One proton and three neutrons in the 0g9/2 shell with J = 0 and J = 1 pairing: bounds on the lowest I = 9, T = 1 level

One proton and three neutrons occupy one j = 9/2 orbit, a finite basis of 20 states, as in the simplest model of ⁸⁴Nb on a ⁸⁰Zr core. In MeV,
H = −n₀ − n₁,
where n_J counts the pairs of angular momentum J = 0, …, 9 (isospin 1 for even J, 0 for odd). Bound E, the lowest of the six levels with total spin I = 9 and isospin T = 1.

After allowing for any numerical error, bounds are rounded outwards (lower ones down, upper ones up), and the certificate's collected terms down. Gaps and percentages come from the printed numbers.

⟨H⟩ depends only on the mean n_J ≥ 0, so minimizing it under any conditions that every state obeys bounds E from below. There are 4·3/2 = 6 pairs, so E ≥ 6·(−1) = −6. Written as a sum over pairs, T² fixes Y = n₀ + n₂ + n₄ + n₆ + n₈ at T(T + 1)/2 + 3·4·2/8 = 4. Likewise I² fixes X = 2 n₁ + 6 n₂ + 12 n₃ + 20 n₄ + 30 n₅ + 42 n₆ + 56 n₇ + 72 n₈ + 90 n₉ at I(I + 1) + 4·2·j(j + 1) = 90 + 198 = 288. These sum rules give −2.50, at n₀ = 5/2, n₈ = 3/2 and n₉ = 2.

The square of the rank-k multipole operator (k = 2, …, 9) can't be negative. Recoupled into pairs, it is G_k = 4 + 2 Σ R_k(J) n_J ≥ 0, with R_k(J) = −10(−1)^J{9/2 9/2 J; 9/2 9/2 k} (a 6j symbol). The isovector one (k ≥ 1) is G′_k = 12 + 2 (Σ_(J even) − 3 Σ_(J odd)) R_k(J) n_J ≥ 0. The SO(5) quasi-spin Casimir gives n₀ = [(4 − v)(22 − v)/4 + t(t + 1) − 2]/10 at seniority v and reduced isospin t. State counting allows (v, t) = (2, 0) and (4, 1), with n₀ = 4/5 and 0, so n₀ ≤ 4/5.

Of these 18 inequalities the minimum violates six. Each step imposes the violated one that raises the bound most. Only the closest runners-up are named, and bounds come from the unrounded minima.
1. G₅ = 4 − (858 n₀ + 338 n₁ − 247 n₂ − 387 n₃ − 17 n₄ + 339 n₅ + 104 n₆ − 376 n₇ + 204 n₈ − 36 n₉)/429 is −17/11 there. Imposing G₅ ≥ 0 gives E ≥ −2.16, at n₀ ≈ 0.595, n₁ ≈ 1.56, n₈ ≈ 3.41 and n₉ ≈ 0.441. In its place, n₀ ≤ 4/5 would give −2.20, G₃ (which was −1.3) would give −2.20 and G₇ (which was −1.1) would give −2.42.
2. G₃ = 4 − (6006 n₀ + 4550 n₁ + 2093 n₂ − 555 n₃ − 2429 n₄ − 2709 n₅ − 1120 n₆ + 1568 n₇ + 2940 n₈ − 1764 n₉)/3003 is −2.63 there. Imposing G₃ ≥ 0 gives E ≥ −1.93, at n₀ ≈ 1.27, n₁ ≈ 0.648, n₆ ≈ 1.04, n₈ ≈ 1.69 and n₉ ≈ 1.35.
3. Imposing n₀ ≤ 4/5 gives E ≥ −1.79, at n₀ = 4/5, n₁ = 54/55, n₆ = 6/5, n₈ = 2 and n₉ = 56/55.
Now all 18 hold, and G₅ is no longer tight. For a certificate, subtract the conditions with rounded multipliers, collect terms, and give all 6 pairs the lowest coefficient:
H ≥ H − 0.165 G₃ − 0.297 (4/5 − n₀) − 0.392 (Y − 4) − 0.00743 (X − 288)
≥ 2.810 − 0.765 n₀ − 0.765 n₁ − 0.322 n₂ − 0.120 n₃ − 0.675 n₄ − 0.372 n₅ − 0.766 n₆ − 0.330 n₇ − 0.766 n₈ − 0.766 n₉
≥ 2.810 − 6·0.766 ≥ −1.79.
Leaving out one group at a time, the linear program falls to −2.20 without the odd-rank G_k and to −1.93 without seniority, and can spare the G′_k or the even-rank G_k.

Trial states in this sector bound E from above. One of greatest G₂, with n_J ≈ 0.44, 0.15, 0.67, 0.29, 1.04, 0.06, 0.34, 0.02, 1.51, 1.49, gives E ≤ −0.59. The best I = 9, T = 1 vector in 23 determinants (5 ms), with n_J ≈ 0.36, 0.57, 0.29, 0.01, 0.67, 0.12, 0.97, 0.38, 1.71, 0.92, gives E ≤ −0.93. The best vector's excess of 0.86 MeV over −1.79 comes from the certificate's terms (multiplier times value in the unrounded state), led by 0.165·1.90 for G₃ (36%), 0.436·0.381 for n₇ (19%), 0.297·0.440 for (4/5 − n₀) (15%), 0.444·0.286 for n₂ (15%) and 0.091·0.675 for n₄ (7%). The other 8% is rounding and smaller terms.

For O of the form a†a†a† (T1) or a†a†a (T2), the three-body terms of O†O + OO† ≥ 0 cancel, which leaves 49 matrix conditions on the n_J, of size ≤ 10. Step 3 violates six, above all T2 at rank 5/2 and isospin 1/2. That one implies −39 n₀ − 56 n₁ + 99 n₂ + 32 n₃ + 33 n₄ + 64 n₅ + 9 n₆ + 107 n₇ + 8 n₈ ≥ 0, where step 3 has −59, and this cut alone gives −1.59. With all 49, a minimum (uncertified) has n_J ≈ 0.80, 0.70, 0.08, 0.00, 0.47, 0.00, 0.73, 0.27, 1.91, 1.04.
conditions | E ≥ | gap | time
sum rules | −2.50 | 215% | <1 ms
linear program | −1.79 | 118% | 1 ms
+ T1 | −1.79 | 118% | 20 ms
+ T2 | −1.50 | 78% | 50 ms
Gaps to the upper bound are shares of the 0.73 MeV of binding below −0.20, the mean energy of all T = 1 states. So −1.50 ≤ E ≤ −0.93 MeV, with the lower bound from the T2 row, whose own certificate isn't printed.

Nearby spins have these numbers of levels, two lower bounds and upper bound.
I | levels | linear program | + T1, T2 | E ≤
5 | 8 | −2.23 | −1.87 | −1.05
6 | 7 | −2.20 | −1.85 | −1.22
7 | 8 | −2.04 | −1.71 | −1.08
8 | 6 | −1.98 | −1.67 | −1.25
9 | 6 | −1.79 | −1.50 | −0.93
10 | 4 | −1.40 | −1.10 | 0.01
11 | 4 | −1.24 | −0.96 | 0.01
12 | 2 | −1.06 | −0.81 | 0.01
A further trial vector, of unrestricted spin, puts the lowest T = 1 level at or below −1.74. Run on all 15 possible spins, listed or not, the linear program leaves I ≤ 9 for it, the least bound among the rest being −1.40 at I = 10. Adding T1 and T2 leaves I ≤ 6, the least bound among the rest being −1.71 at I = 7.